Onsager's bound for 57 line charges in a quartic trap

57 classical line charges (or point vortices) move in a plane, each of charge q = 1. A pair at distance r has the energy −qq′ ln r, and the trap gives each particle ρ⁴/4, where ρ is its distance from the centre. Enclose the lowest energy E₀.

Bounds are rounded outwards (lower ones down, upper ones up). Gaps come from the printed bounds.

Onsager's idea is to smear each charge over a disc of radius a. By Newton's theorem that can only lower the repulsions, and it adds the self-energy q²(1/8 − ½ ln a). The result is a charged fluid, whose energy is convex in its density, so it can't lie below the fluid's equilibrium.

Averaging over the disc takes ρ² to ρ² + (1/2)a² and ρ⁴ to ρ⁴ + 2a²ρ² + (1/3)a⁴. With a = 0.32 (the best in a scan by steps of 0.01), a disc in the well W = ρ⁴/4 − 0.1024ρ²/2 thus has the true trap energy minus 0.0017476. In equilibrium Gauss's law puts the charge y = ρW′ = ρ⁴ − 0.1024ρ² within ρ, so the fluid runs from ρ = 0.32 to R = 2.75703, where y = 57. Its energy ∫ (−y ln ρ + W) dy is the rise of 0.1875ρ⁸ − 0.0597333ρ⁶ + 0.00393216ρ⁴ between them, less 1624.5 ln R, which is −1047.56 with the unrounded edges and coefficients. Correcting 57 trap energies, and removing 57 self-energies of 0.69472, gives E₀ ≥ −1087.06. These other radii do worse:
a | coefficient of ρ²/2 | inner edge | outer edge | self-energy | lower bound
0.02 | −0.0004 | 0.02 | 2.748 | 2.081 | −1151.5
0.12 | −0.0144 | 0.12 | 2.749 | 1.1851 | −1102.5
0.22 | −0.0484 | 0.22 | 2.752 | 0.8821 | −1090.1
0.42 | −0.1764 | 0.42 | 2.764 | 0.5588 | −1089.9
0.52 | −0.2704 | 0.52 | 2.772 | 0.452 | −1097.2
0.72 | −0.5184 | 0.72 | 2.795 | 0.2893 | −1123.1

The best of 300 numerical descents gives −1087.06 ≤ E₀ ≤ −1085.56. Its particles lie at these ρ:
fluid | crystal | 2a | median distance to the nearest particle
0.32–2.76 | 7 at 1.33, 19 at 1.92–2.05, 31 at 2.51–2.56 | 0.64 | 0.51

Overlapping discs account for 11.0% of the gap (uncertified, from unrounded values): 71 pairs within 0.64, the closest at 0.49. The rest is the smeared crystal's energy above the fluid's. Relative to Σq² = 57, the gap is 2.6%.